A moment hierarchy for spins 5/2 on a polyhedron of 12 triangles and 5 quadrilaterals

All 13 sites have spin s = 5/2. H = Σ J Sᵢ·Sⱼ over 28 bonds:
J = 1 on the path 1–2–…–13, 1–3, 1–4, 1–7, 2–8, 2–9, 3–5, 3–9, 4–6, 5–11, 5–12, 6–12, 7–13, 8–10, 9–11, 10–13, 11–13
It has 1.3×10¹⁰ states and 8 site symmetries. Enclose its ground-state energy E₀.

Bounds, including those in the coupled state's steps, are rounded outwards (lower ones down, upper ones up). Gaps and percentages come from the printed bounds.

Luttinger–Tisza. As a matrix, J + diag(μ) ⪰ 0 for μ = 2.93 on {1,6,8,13}, 2.38 on {2,4,10,12}, 2.35 on {3,5,9,11} and 3.78 on {7}. Then H + ½Σ μSᵢ² is a sum of squares, and E₀ ≥ −½Σ μ s(s+1) = −½(4×2.93×8.75 + 4×2.38×8.75 + 4×2.35×8.75 + 3.78×8.75) ≥ −150.59. With s² instead, unentangled states have ⟨H⟩ ≥ −107.57.

Or split H into solvable pieces and their symmetry images, and add up the minima. S(A) sums the spins on the sites A:
  0.5 S₇·S(1,6,8,13) ≥ −0.5×(5/2)×(10 + 1) = −13.75
  0.5 S₁·S(2,4,7) ≥ −0.5×(5/2)×(15/2 + 1) = −10.625; likewise S₆·S(4,7,12), S₈·S(2,7,10) and S₁₃·S(7,10,12)
  0.5 S(3,11)·S(5,9) ≥ −0.5×5×(5 + 1) = −15
  0.25 S(1,2,3)² ≥ 0.25×(1/2)×(3/2) = 0.1875 [8 images]
  0.25 S(2,3,9)² ≥ 0.25×(1/2)×(3/2) = 0.1875; likewise S(3,4,5)², S(5,11,12)² and S(9,10,11)²
Pairs in several pieces get their full J: 2×0.5 = 1 on 1–2, 1–3, 1–7, 2–3, 3–5 (and pairs equivalent by symmetry). Subtract the squares' s(s+1) terms, 9×8.75 = 78.75. So E₀ ≥ −13.75 − 4×10.625 − 15 + 8×0.1875 + 4×0.1875 − 78.75 = −147.75. Luttinger–Tisza's optimum would make 0.5 S₇·S(1,6,8,13) ≈ −16.5, below its minimum.

From above, couple spins of sizes a and b to c (a ⊗ b → c), step by step. In a coupled state Sᵢ acts as gᵢS(A) (projection theorem), with g = 1 at first. Joining A to B adds the energy K times the product S(A)·S(B), where K = Σ J gᵢgⱼ over the bonds between them:
  Align S(2,4,7) to 15/2: g = 1/3.
  Align S(3,11) to 5: g = 1/2.
  Align S(5,9) to 5: g = 1/2.
  Align S(6,13) to 5: g = 1/2.
  S₁ with S(2,4,7), 5/2 ⊗ 15/2 → 5: product (30 − 8.75 − 63.75)/2 = −21.25, K = 3×1×(1/3) = 1, energy −21.25; g scales by (8.75 − 21.25)/30 = −5/12 and 17/12.
  S(3,11) with S(5,9), 5 ⊗ 5 → 2: product (6 − 30 − 30)/2 = −27, K = 4×1×(1/2)×(1/2) = 1, energy −27; g scales by 1/2 and 1/2.
  S(3,5,9,11) with S(6,13), 2 ⊗ 5 → 7: product (56 − 6 − 30)/2 = 10, K = 2×1×(1/4)×(1/2) = 0.25, energy 2.5; g scales by (6 + 10)/56 = 2/7 and 5/7.
  S(1,2,4,7) with S₁₀, 5 ⊗ 5/2 → 15/2: product (63.75 − 30 − 8.75)/2 = 12.5, K = 0, energy 0; g scales by (30 + 12.5)/63.75 = 2/3 and 1/3.
  S(1,2,4,7,10) with S₈, 15/2 ⊗ 5/2 → 5: product (30 − 63.75 − 8.75)/2 = −21.25, K = 2×1×(17/54) + 1×(1/3) = 26/27, energy −1105/54; g scales by (63.75 − 21.25)/30 = 17/12 and −5/12.
  S(1,2,4,7,8,10) with S₁₂, 5 ⊗ 5/2 → 15/2: product (63.75 − 30 − 8.75)/2 = 12.5, K = 0, energy 0; g scales by (30 + 12.5)/63.75 = 2/3 and 1/3.
  S(1,2,4,7,8,10,12) with S(3,5,6,9,11,13), 15/2 ⊗ 7 → 1/2: product (0.75 − 63.75 − 56)/2 = −59.5, K = 2749/3402, energy < −48.079.
So E₀ ≤ −21.25 − 27 + 2.5 − 1105/54 − 48.079 < −114.29, with S = 1/2.

Matrix-product states of spin 1/2 keeping 10, 30, 100 and 300 multiplets (38 s) certify E₀ ≤ −113.80, −119.50, −120.83 and −120.97. From below, minimize ⟨H⟩ over moments that obey ⟨O†O⟩ ≥ 0 for O in a growing span of operators, and two commutator conditions that any ground state meets. Quadratics are Sᵢ·Sⱼ, Sᵢ×Sⱼ and the symmetric traceless tensors SᵢᵃSⱼᵇ (also with i = j). Gaps are relative to the best trial energy, −120.97:
  the identity and the 13 spins, which is Luttinger–Tisza with the best μ (16 moments, <0.1 s): E₀ ≥ −150.18, gap 24%
  + quadratics on the 28 bonds (203 moments, 0.1 s): E₀ ≥ −123.37, gap 2.0%
  + quadratics on 64 pairs within distance 2 (451 moments, 0.5 s): E₀ ≥ −122.41, gap 1.2%
  + quadratics on all 78 pairs (461 moments, 0.6 s): E₀ ≥ −122.11, gap 0.94%
  + ⟨[H, Sᵢ·Sⱼ×Sₖ]⟩ = 0 (461 moments, 0.6 s): E₀ ≥ −122.06, gap 0.90%
  + ⟨[O†, [H, O]]⟩ ≥ 0 (461 moments, 2 s): E₀ ≥ −121.94, gap 0.80%
  + Sᵢ(Sⱼ·Sₖ) and Sᵢ·Sⱼ×Sₖ on connected sites (3924 moments, 25 s): E₀ ≥ −121.14, gap 0.14%
So −9.319 ≤ E₀/13 ≤ −9.305. Entanglement gains at least −107.57 + 120.97 = 13.4, and the enclosure's width, 0.17, is 1.3% of that.

The quadratics gain 28.07 in reaching −122.11. That bound falls to −125.01 (10% of the gain lost) without Sᵢ·Sⱼ, falls to −143.00 (74% of the gain lost) without Sᵢ×Sⱼ and barely changes without the tensors.

Uncertified mean ⟨Sᵢ·Sⱼ⟩ in the last relaxation (trial state in brackets), for 48 of the 78 pairs:
  distance 1: −6.64 (−6.64) on 8 pairs like 1–2, −0.53 (−0.56) on 4 pairs like 1–3, −6.44 (−6.43) on 4 pairs like 1–7, −1.90 (−1.86) on 8 pairs like 2–3, −6.22 (−6.25) on 4 pairs like 3–5
  distance 2: 3.23 (3.22) on 8 pairs like 1–5, 4.89 (4.88) on 4 pairs like 1–6
  distance 3: −5.59 (−5.60) on 8 pairs like 1–10
The pieces' gap of 22% arises as the trial state's unrounded correlations give 0.5 S₇·S(1,6,8,13) ≈ −12.87 against −13.75, 0.5 S₁·S(2,4,7) ≈ −9.86 against −10.625, 0.5 S(3,11)·S(5,9) ≈ −12.5 against −15, 0.25 S(1,2,3)² ≈ 2.0 against 0.1875 and 0.25 S(2,3,9)² ≈ 1.6 against 0.1875.

With ⟨H⟩ at most the trial energy, quadratics and commutators certify that in any ground state ⟨Sᵢ·Sⱼ⟩, averaged over the 4 pairs like 1–3, is in [−1.98, 0.44], which leaves its sign open. Likewise S(S+1) ≤ 5.8, so the total spin is at most 3/2.